A moment hierarchy for Fe₈Ni as a centred cube

Sites 1…8 are Fe³⁺ (s = 5/2); site 9 is Ni²⁺ (s = 1). H = Σ J Sᵢ·Sⱼ over 20 bonds (model values, cm⁻¹):
J = 30 on 1–2, 1–4, 1–6, 2–3, 2–7, 3–4, 3–8, 4–5, 5–6, 5–8, 6–7, 7–8
J = 10 on 1–9, 2–9, 3–9, 4–9, 5–9, 6–9, 7–9, 8–9
It has 5,038,848 states and 48 site symmetries. Enclose its ground-state energy E₀.

Bounds are rounded outwards (lower ones down, upper ones up). Gaps and percentages come from the printed bounds.

Luttinger–Tisza. As a matrix, J + diag(μ) ⪰ 0 for μ = 90.1 on {1…8} and 4.5 on {9}. Then H + ½Σ μSᵢ² is a sum of squares, and E₀ ≥ −½Σ μ s(s+1) = −½(8×90.1×8.75 + 4.5×2) ≥ −3158.0. With s² instead, unentangled states have ⟨H⟩ ≥ −2254.8.

Or split H into solvable pieces and their symmetry images, and add up the minima. S(A) sums the spins on the sites A:
  (40/3) S₁·S(2,4,6) ≥ −(40/3)×(5/2)×(15/2 + 1) = −850/3 [8 images]
  (5/3) S(1,2,9)² ≥ 0 [12 images]
Pairs in several pieces get their full J: 2×40/3 + 10/3 = 30 on 1–2; 3×10/3 = 10 on 1–9 (and pairs equivalent by symmetry). Subtract the squares' s(s+1) terms, 40×(35/4) + 20×2 = 390. So E₀ ≥ −8×850/3 − 390 = −7970/3. Luttinger–Tisza's optimum would make (40/3) S₁·S(2,4,6) ≈ −350, below its minimum.

From above, couple spins of sizes a and b to c (a ⊗ b → c), step by step. In a coupled state Sᵢ acts as gᵢS(A) (projection theorem), with g = 1 at first. Joining A to B adds the energy K times the product S(A)·S(B), where K = Σ J gᵢgⱼ over the bonds between them:
  Align S(1,3,7) to 15/2: g = 1/3.
  Align S(4,6,8) to 15/2: g = 1/3.
  S(4,6,8) with S₅, 15/2 ⊗ 5/2 → 5: product (30 − 63.75 − 8.75)/2 = −21.25, K = 3×30×(1/3) = 30, energy −637.5; g scales by (63.75 − 21.25)/30 = 17/12 and −5/12.
  S₂ with S(4,5,6,8), 5/2 ⊗ 5 → 15/2: product (63.75 − 8.75 − 30)/2 = 12.5, K = 0, energy 0; g scales by (8.75 + 12.5)/63.75 = 1/3 and 2/3.
  S(1,3,7) with S(2,4,5,6,8), 15/2 ⊗ 15/2 → 0: product (0 − 63.75 − 63.75)/2 = −63.75, K = 3×30×(1/3)×(1/3) + 6×30×(17/54)×(1/3) = 260/9, energy −5525/3.
So E₀ ≤ −637.5 − 5525/3 = −14875/6, with S = 1 carried by S₉.

Matrix-product states of spin 1 keeping 10, 30, 100 and 300 multiplets (2 s) certify E₀ ≤ −2488.4, −2511.8, −2515.61 and −2515.63. From below, minimize ⟨H⟩ over moments that obey ⟨O†O⟩ ≥ 0 for O in a growing span of operators, and two commutator conditions that any ground state meets. Quadratics are Sᵢ·Sⱼ, Sᵢ×Sⱼ and the symmetric traceless tensors SᵢᵃSⱼᵇ (also with i = j). Gaps are relative to the best trial energy, −2515.63:
  the identity and the 9 spins, which is Luttinger–Tisza with the best μ (4 moments, <0.1 s): E₀ ≥ −3154.5, gap 25%
  + quadratics on the 20 bonds (30 moments, <0.1 s): E₀ ≥ −2527.7, gap 0.48%
  + quadratics on all 36 pairs (38 moments, <0.1 s): E₀ ≥ −2519.4, gap 0.15%
  + ⟨[H, Sᵢ·Sⱼ×Sₖ]⟩ = 0 (38 moments, <0.1 s): no gain at this precision
  + ⟨[O†, [H, O]]⟩ ≥ 0 (38 moments, 0.2 s): E₀ ≥ −2518.6, gap 0.12%
  + Sᵢ(Sⱼ·Sₖ) and Sᵢ·Sⱼ×Sₖ on connected sites (219 moments, 0.5 s): E₀ ≥ −2515.94, gap 0.012%
So −279.549 ≤ E₀/9 ≤ −279.514. Entanglement gains at least −2254.8 + 2515.63 = 260.83 cm⁻¹, and the enclosure's width, 0.31, is 0.12% of that.

The quadratics gain 635.1 in reaching −2519.4. That bound falls to −2565.3 (7% of the gain lost) without Sᵢ·Sⱼ, falls to −2961.6 (70% of the gain lost) without Sᵢ×Sⱼ and barely changes without the tensors.

Uncertified mean ⟨Sᵢ·Sⱼ⟩ in the last relaxation (trial state in brackets):
  distance 1: −6.98 (−6.99) on 12 pairs like 1–2, −0.04 (0.00) on 8 pairs like 1–9
  distance 2: 6.10 (6.10) on 12 pairs like 1–3, −6.08 (−6.09) on 4 pairs like 1–8
The pieces' gap of 5.6% arises as the trial state's unrounded correlations give (40/3) S₁·S(2,4,6) ≈ −279.5 against −850/3 and (5/3) S(1,2,9)² ≈ 9.2 against 0.

With ⟨H⟩ at most the trial energy, quadratics and commutators certify that in any ground state ⟨Sᵢ·Sⱼ⟩, averaged over the 8 pairs like 1–9, is in [−0.23, 0.01], which leaves its sign open. Likewise 0.1 ≤ S(S+1) ≤ 2.2, so the total spin is 1.